Density-matrix conditions for a seven-site cluster with 10 bonds in the Hubbard model

The seven sites have one orbital each, and the 10 bonds are 1–2–…–7, 1–6, 2–5, 2–7 and 3–6. The Hamiltonian is H = −t Σ hᵢⱼ + U Σ nᵢ↑nᵢ↓, where hᵢⱼ = Σσ (c†ᵢσ cⱼσ + h.c.) hops along a bond. Here t = 1 and U = 4, so energies are in units of t.

We bound E₀, the lowest energy of this finite lattice model with six electrons and any spin, by minimizing ⟨H⟩ under conditions that every two-electron density matrix obeys. The dual solutions are verified in interval arithmetic.

Bounds are rounded outwards (lower ones down, upper ones up). Gaps, gains and their percentages come from the printed numbers.

The one-electron levels are ±3.020, ±0.936 and 0 (three times), so six free electrons leave an open shell, with two in the three orbitals at 0. The best determinant found, with Sᶻ = 1, gives E₀ ≤ −4.489 and a Lanczos vector of spin 0 over 1225 determinants gives E₀ ≤ −5.046, a correlation energy of 0.557.

Averaged over spin rotations and the eight permutations of the sites that preserve H, the one- and two-electron density matrices have 191 distinct entries, which fix ⟨H⟩ and are tied by ⟨Σnᵢ⟩ = 6 and ⟨c†c(Σnᵢ − 6)⟩ = 0. Condition D asks for ⟨A†A⟩ ≥ 0 for every combination A of products cc, which gives blocks of 28 singlet and 21 triplet pairs. Alone, it lets all 15 electron pairs take the ground state of two electrons with the one-body terms divided by 5. That energy is at least −1.0434 for a singlet and −0.7914 for a triplet, so E₀ ≥ 15×(−1.0434) = −15.6510. This puts 5.40 electrons in one orbital.

Q does the same for c†c†, and G for c†c less a constant, with 49 charge and 49 spin operators. T1 and T2 ask for ⟨A†A + AA†⟩ ≥ 0 with A made of ccc or of c†cc, in which three-electron terms cancel; T2 has 343 spin-½ and 147 spin-3/2 operators. Symmetry splits the blocks further.

conditions | largest block | seconds | E₀ ≥ | gap/correlation energy
DQ | 13 | 0.05 | −6.361 | 236%
DG | 19 | 0.1 | −5.728 | 122%
DQG | 19 | 0.1 | −5.639 | 106%
DQG + T1 | 32 | 0.2 | −5.430 | 69%
DQG + T2 terms within a bond | 22 | 0.2 | −5.639 | 106%
DQG + T2 terms on any two sites | 49 | 0.2 | −5.599 | 99%
DQG + T1 + T2 | 100 | 1.1 | −5.306 | 47%

The optima found violate the missing conditions by these lowest eigenvalues, for A with a unit vector of coefficients over distinct products of spin orbitals.

optimum | Q (singlet, triplet) | G (charge, spin) | T1 (spin ½, 3/2) | T2 (spin ½, 3/2)
D | −1.8, −1.8 | −1.7, −11 | −1.9, −1.9 | −11, −11
DQ | imposed | −0.26, −0.33 | −0.11, −0.081 | −0.41, −0.39
DG | −0.041, ≥ 0 | imposed | −0.073, −0.018 | −0.083, −0.036
DQG | imposed | imposed | −0.054, −0.018 | −0.069, −0.040
DQG + T1 | imposed | imposed | imposed | −0.024, −0.029

A most violated T2 operator at the DQG optimum has 0.3%, 58.5% and 41.2% of its weight on one, two and three sites. Of the 0.333 that T1 and T2 gain together, T1 alone brings 63% and T2 within bonds 0%. Taking one block out of DQG lowers its unrounded bound by 0.579 for D's singlets, 0.283 for G's spin block, 0.089 for Q's singlets, 0.036 for G's charge block and 0.006 for D's triplets, and by under 0.001 for Q's triplets. Some of the uncertified optimal moments compare with the symmetry-averaged trial state's as follows.

moment | DQ | DQG | all five | trial state
⟨n₁⟩ | 0.864 | 0.872 | 0.868 | 0.990
⟨n₂⟩ | 0.851 | 0.840 | 0.848 | 0.979
⟨n₃⟩ | 0.852 | 0.849 | 0.843 | 0.610
⟨n₄⟩ | 0.866 | 0.877 | 0.882 | 0.842
⟨n₁↑n₁↓⟩ | 0.015 | 0.024 | 0.034 | 0.063
⟨n₂↑n₂↓⟩ | 0.021 | 0.039 | 0.054 | 0.089
⟨n₃↑n₃↓⟩ | 0.018 | 0.034 | 0.046 | 0.026
⟨n₄↑n₄↓⟩ | 0.034 | 0.044 | 0.059 | 0.073
⟨h₁₂⟩ | 0.746 | 0.691 | 0.692 | 0.698
⟨h₂₃⟩ | 0.468 | 0.509 | 0.515 | 0.486
⟨h₃₄⟩ | 1.036 | 0.902 | 0.894 | 1.009
⟨S₁·S₂⟩ | −0.285 | −0.224 | −0.205 | −0.366
⟨S₂·S₃⟩ | −0.123 | −0.147 | −0.145 | −0.057
⟨S₃·S₄⟩ | −0.460 | −0.268 | −0.248 | −0.176
natural occupation 2 | 1.834 | 1.584 | 1.585 | 1.722
natural occupation 3 | 0.728 | 0.759 | 0.750 | 1.000
natural occupation 4 | 0.651 | 0.740 | 0.735 | 1.000
natural occupation 5 | 0.621 | 0.707 | 0.686 | 0.251

As U varies, the first three rungs give these lower bounds.

U | best determinant | trial spin | E₀ ≤ | DQ | DG | DQG | last gap/correlation energy
−4 | −15.874 | 0 | −16.262 | −61.154 | −16.490 | −16.447 | 48%
1 | −6.829 | 0 | −6.917 | −7.170 | −7.005 | −6.985 | 77%
2 | −5.858 | 0 | −6.138 | −6.776 | −6.405 | −6.354 | 77%
4 | −4.489 | 0 | −5.046 | −6.361 | −5.728 | −5.639 | 106%
8 | −3.378 | 0 | −3.932 | −6.019 | −5.190 | −5.078 | 207%
16 | −3.063 | 1 | −3.327 | −5.793 | −4.867 | −4.734 | 533%